Partition function of an Ising spin glass on a Möbius ladder of 6 rungs

Spins σ = ±1 on sites a to l have H = −ΣJσσ′ over 18 bonds.
J = 1: ab, bc, de, ef, ek, hi
J = −1: cd, ci, ij, kl
J = 2: al, dj, fg, fl, gh, jk
J = −2: ag, bh
Bound ln Z at kT = 2.

Bounds are rounded outwards (lower ones down, upper ones up), and the gaps between them come from the printed numbers.

As a trial state, keep only the tree ag, bc, bh, cd, de, dj, fg, gh, hi, jk, kl. Correlations multiply along it, with t₁ = tanh(1/2) = 0.4621 and t₂ = tanh(1) = 0.7616, so the other bonds' J⟨σσ⟩ are: ab via gh, t₂³; al via ghbcdjk, 2t₁³t₂⁵; ci via bh, t₁²t₂; ef via dcbhg, t₁³t₂³; ek via dj, t₁t₂²; fl via ghbcdjk, −2t₁³t₂⁵; ij via hbcd, −t₁³t₂². Gibbs–Bogoliubov adds (t₁²t₂ + t₁t₂² + t₂³ − t₁³t₂² + t₁³t₂³)/T to 12 ln 2 + 6 ln cosh(1) + 5 ln cosh(1/2), so ln Z ≥ 11.950. Retuning the tree's correlations gives 12.142, with de moving most, to 0.75.

If a random tree contains each bond with probability ρ, then H is the mean of tree models with couplings J/ρ, and convexity bounds ln Z from above. With the two trees
ab, al, ci, de, ef, fg, fl, gh, ij, jk, kl
ag, al, bc, bh, cd, dj, ek, fg, gh, hi, jk
equally likely, ln Z ≤ 12 ln 2 + 9 ln cosh(1) + 2 ln cosh(2) ≤ 14.872. Weighting all spanning trees by Π|J| makes ρ = |J| times the effective resistance: it runs from about 0.50 on ab to about 0.74 on jk. The unrounded values give 14.829.

Any n sites can hold Σρ ≤ n − 1, and within that limit the best ρ evens out |J|/ρ. Taking the densest part each time, and then contracting it, gives the bonds among a, f, g, l, with Σ|J| = 8 for three tree bonds; then ab, bh, gh, with Σ|J| = 5 for two tree bonds; then the rest, with Σ|J| = 13 for six tree bonds. So ln Z ≤ 12 ln 2 + 3 ln cosh(4/3) + 2 ln cosh(5/4) + 6 ln cosh(13/12) ≤ 14.704, whatever the signs.

Splitting Z by the relative signs of some spins merges them into one, which feels the sum of their fields. Each line bounds one branch's ln Z with its own best ρ, after any constant ΣJσσ′/T among the merged spins.
a = f: field b + e + 4l; 11 ln 2 + ln cosh(2) + 9 ln cosh(1) ≤ 12.85365
a = −f: field b − e − 4g; 11 ln 2 + ln cosh(2) + 2 ln cosh(5/4) + 6 ln cosh(1) + ln cosh(1/2) ≤ 12.94391
a = f = k: field b + 2e + 2j + 3l; 10 ln 2 + ln cosh(3/2) + 3 ln cosh(7/6) + 5 ln cosh(1) ≤ 11.655
a = f = −k: field b − 2j + 5l; 10 ln 2 + ln cosh(5/2) + 7 ln cosh(1) + ln cosh(1/2) ≤ 11.902
a = −f = k: field b − 4g + 2j − l; 10 ln 2 + ln cosh(2) + 2 ln cosh(5/4) + 4 ln cosh(9/8) + 2 ln cosh(1/2) ≤ 11.897
a = −f = −k: field b − 2e − 4g − 2j + l; 10 ln 2 + ln cosh(2) + 2 ln cosh(5/4) + 5 ln cosh(6/5) + ln cosh(1/2) ≤ 12.617
The table sums Z over these branches and those of further splits, giving each its own retuned tree for the lower bound. The spins are picked greedily for the upper bound, in an untimed search. Gaps are relative to ln Z − 12 ln 2, which by enumeration is 4.406.
spins merged | ln Z ≥ | ln Z ≤ | gap | time
af | 12.467 | 13.593 | 26% | 0.07 s
afk | 12.565 | 13.475 | 21% | 0.1 s
afkd | 12.643 | 13.388 | 17% | 0.3 s
afkdi | 12.700 | 13.108 | 9.3% | 0.4 s
afkdih | 12.719 | 12.789 | 1.6% | 0.4 s
afkdihb | 12.723 | 12.724 | 0.023% | 0.1 s

Of six rings of 4 bonds, agfl, cdji and eflk are frustrated. Enumeration gives the levels −20 (×2), −18 (×10), −16 (×22), −14 (×50), … and ln Z = 12.724. Bethe's choice ρ = 1 gives 12.989, which the bounds already show to be too high. At other temperatures, without branching, ln Z is bounded as follows.
T | tree ≥ | exact | reweighted ≤
8 | 8.56 | 8.64 | 8.80
4 | 9.29 | 9.57 | 10.15
1 | 21.12 | 21.37 | 26.80
1/2 | 40.75 | 40.78 | 52.70